Weighted clusters for the spin-1/2 XXZ model on the bond-decorated diamond lattice, Δ = −0.25

Spins 1/2 sit on the infinite diamond lattice with an extra site on every bond. Its 3D cell has six sites (A1, A2, B1 to B4), and B4(1,0,0) is B4 shifted by (1,0,0) cells. Each cell's eight bonds are equivalent, with J = 1: A1–B1, A1–B2, A1–B3, A1–B4(1,0,0), A2–B1, A2–B2(0,−1,0), A2–B3(0,0,1), A2–B4.
H = Σ J (SˣᵢSˣⱼ + SʸᵢSʸⱼ + Δ SᶻᵢSᶻⱼ) counts each bond once, with Δ = −0.25 and ħ = 1. Bound the ground-state energy per site, e.

Bounds are rounded outwards (lower ones down, upper ones up). Unless stated otherwise, gaps and percentages come from the printed numbers.

Let t be the mean of ⟨SˣSˣ + SʸSʸ⟩ over the bonds and z that of ⟨SᶻSᶻ⟩ over the bonds. Then e = (4/3)t − (1/3)z. One bond splits by its total Sᶻ, with levels −0.4375, 0.5625, −0.0625. Term by term, e ≥ −(4/3) × 0.4375 > −0.5834.

Any state bounds e from above. These repeat a unit along the given cell vectors, perhaps with commuting or disjoint gates on top, so that interval arithmetic can evaluate them on the infinite lattice.
optimized unit | repeated by | e ≤
six unentangled spins | (1,0,0) (0,1,0) (0,0,1) | −0.3333
six spins with 8 commuting gates exp(−iθSᶻSᶻ), one a bond, in local axes | (1,0,0) (0,1,0) (0,0,1) | −0.3568
one 16-site and one 8-site cluster | (1,1,1) (1,0,2) (1,−1,−1) | −0.3520
one 16-site and one 8-site cluster joined by six 4-site gates | (1,1,1) (1,0,2) (1,−1,−1) | −0.3597

For Anderson's cluster bound, spread one cell's total couplings, 8 for t and −2 for z, over the matching terms in a cluster, to make an operator W. Averaged over its symmetry copies, ⟨W⟩ = 6e in the ground state, so e ≥ λ/6 for its lowest eigenvalue λ. The weights can be tuned, and other terms added with weights that cancel over equivalent places, since neither changes that average. These are six of 17 clusters tried with tuned weights, each the best trade-off of bound and simplicity in its size range, except IV, picked as a weaker contrast:
I, A1 with its four neighbours: A1, B1, B2, B3, B4(1,0,0)
II, A1 with its four neighbours and one further site: A1, B1, A2, B2, B3, B4(1,0,0)
III, B1 with its two neighbours and six further sites: B1, A1, A2, B2, B3, B4, B2(0,−1,0), B3(0,0,1), B4(1,0,0)
IV, A1 with its four neighbours and four further sites: A1, B1, B2, B3, B4(1,0,0), A2, A2(1,0,0), A2(0,1,0), A2(0,0,−1)
V, A1 with its four neighbours and seven further sites: A1, B1, A2, B2, B3, B4(1,0,0), A2(1,0,0), A2(0,1,0), A2(0,0,−1), B4, B2(0,−1,0), B3(0,0,1)
VI, A1 with its four neighbours and nine further sites: A1, B1, B2, B3, B4(1,0,0), A2(1,0,0), A2(0,1,0), A2(0,0,−1), B4(0,1,0), B4(0,0,−1), B2(1,−1,0), B2(0,−1,−1), B3(1,0,1), B3(0,1,1)

The table has certified lower bounds on e, with the number of free weights in brackets. The gap is from a row's best bound to the best trial state's energy, relative to that energy's magnitude, 0.3597.
cluster | sites | bonds | equal weights | tuned weights | added pair terms | added four-site terms | gap | seconds
I | 5 | 4 | −0.3880 | none free | none free | none free | 7.9% | <0.1
II | 6 | 5 | −0.4016 | −0.3880 (4) | −0.3880 (6) | −0.3880 (14) | 7.9% | 0.3
III | 9 | 8 | −0.3804 | −0.3753 (2) | −0.3733 (4) | −0.3732 (12) | 3.8% | 1
IV | 9 | 8 | −0.4035 | −0.3767 (2) | none free | none free | 4.7% | 0.7
V | 12 | 11 | −0.3934 | −0.3729 (8) | −0.3697 (24) | not run | 2.8% | 4
VI | 14 | 13 | −0.3853 | −0.3733 (6) | −0.3693 (18) | not run | 2.7% | 13
On VI, tuned weights close 47% of the gap from −0.3853 and added pair terms 16%.

Number the sites of V from 1 to 12. Each row's terms share its weight evenly.
for | terms | equal weight | mean in a ground state of that W | tuned weight
t | 1–2 | 8/11 | −0.303 | 2.1
t | 1–4, 1–5, 1–6 | 24/11 | −0.239 | 2.6
t | 2–3 | 8/11 | −0.259 | 1.9
t | 3–10, 3–11, 3–12 | 24/11 | −0.314 | 0.7
t | 4–8, 5–9, 6–7 | 24/11 | −0.418 | 0.7
z | 1–2 | −2/11 | −0.069 | −1
z | 1–4, 1–5, 1–6 | −6/11 | −0.038 | −0.1
z | 2–3 | −2/11 | −0.038 | −1.2
z | 3–10, 3–11, 3–12 | −6/11 | −0.065 | 0.6
z | 4–8, 5–9, 6–7 | −6/11 | −0.169 | −0.3
Equal weights let t be −0.418 on 4–8 but −0.239 on the equivalent 1–4. Tuning gives these two terms the weights 0.23 and 0.87, and both means become −0.293 in a mixture of the tuned W's lowest states. For total Sᶻ = 0, 1, 2, 3, 4, W's lowest levels are −2.2376, −2.2243, −2.1806, −2.0899, −1.8958, and no other sector goes below the least of them. With these rounded weights, interval Cholesky factorization proves W ≥ −2.2377, so e ≥ −0.3730. The table's −0.3729 comes from a separate certificate, with the weights tuned to seven decimals.

That optimum still tells apart operators that the lattice makes equivalent. Added terms equalize the sets (a), (b) and (c) in turn, each the best of up to four tried, using seven of the 16 further free weights.
set | added terms | mean just before its turn | weight
(a) | SˣSˣ + SʸSʸ on 1–10, 1–11, 1–12 | −0.234 | 0.59
(a) | SˣSˣ + SʸSʸ on 2–7, 2–8, 2–9 | −0.238 | −0.36
(a) | SˣSˣ + SʸSʸ on 3–4, 3–5, 3–6 | −0.238 | 0.16
(a) | SˣSˣ + SʸSʸ on 4–7, 4–9, 5–7, 5–8, 6–8, 6–9 | −0.255 | −0.39
(b) | SˣSˣ + SʸSʸ on 3–7, 3–8, 3–9 | 0.238 | −0.3
(b) | SˣSˣ + SʸSʸ on 7–8, 7–9, 8–9 | 0.272 | 0.3
(c) | Sᶻ₂Sᶻ₄, Sᶻ₂Sᶻ₅, Sᶻ₂Sᶻ₆ | −0.020 | −0.31
(c) | Sᶻ₂Sᶻ₁₀, Sᶻ₂Sᶻ₁₁, Sᶻ₂Sᶻ₁₂ | −0.019 | −0.01
(c) | Sᶻ₄Sᶻ₅, Sᶻ₄Sᶻ₆, Sᶻ₅Sᶻ₆ | −0.021 | −0.11
(c) | Sᶻ₁₀Sᶻ₁₁, Sᶻ₁₁Sᶻ₁₂, Sᶻ₁₀Sᶻ₁₂ | −0.010 | 0.43
The ten earlier weights are now 1.37, 3.86, 0.98, −0.29, 2.08, −0.34, −0.58, −0.67, 1.38, −1.79. With this rounding, W ≥ −2.2205, so e ≥ −0.3701, a gain of 0.0029. With unrounded weights, the three steps bring 55%, 23% and 22% of the gain. The table's −0.3697 comes from a separate certificate, with all 24 free weights tuned to seven decimals.

The best lower bound is the table's entry for VI with added pair terms, whose certificate isn't printed. So −0.3693 ≤ e ≤ −0.3597, which is 0.0264 to 0.0360 below the unentangled state's −0.3333. Quantum Monte Carlo on 1296 sites at temperature 1/40 gives an uncertified −0.3617 ± 0.0001, 79% of the way from the lower bound to the upper.
uncertified mean | optimum of cluster VI | best trial state | difference × coefficient in e
t | −0.2894 | −0.2813 | 0.0108
z | −0.0499 | −0.0457 | −0.0014
The last column adds up to 0.0094, which differs from cluster VI's gap of 0.0096 owing to rounding.

Retuning cluster V, without added terms, at other values of Δ gives these bounds, beside its uncertified means:
Δ | e ≥ | t | z
−0.85 | −0.3387 | −0.28 | −0.03
−0.65 | −0.3481 | −0.29 | −0.04
−0.45 | −0.3596 | −0.29 | −0.05
−0.05 | −0.3878 | −0.29 | −0.06
0.15 | −0.4041 | −0.29 | −0.06
0.55 | −0.4405 | −0.29 | −0.07
Used as a trial state at another Δ, the original ground state has energy e + ((4/3)z)(Δ + 0.25), which can't be below that row's bound. Since e ≤ −0.3597, Δ = 0.55 gives z ≥ (−0.4405 + 0.3597)/(16/15) ≥ −0.076 and Δ = −0.85 gives z ≤ (−0.3387 + 0.3597)/(−0.8) ≤ −0.026.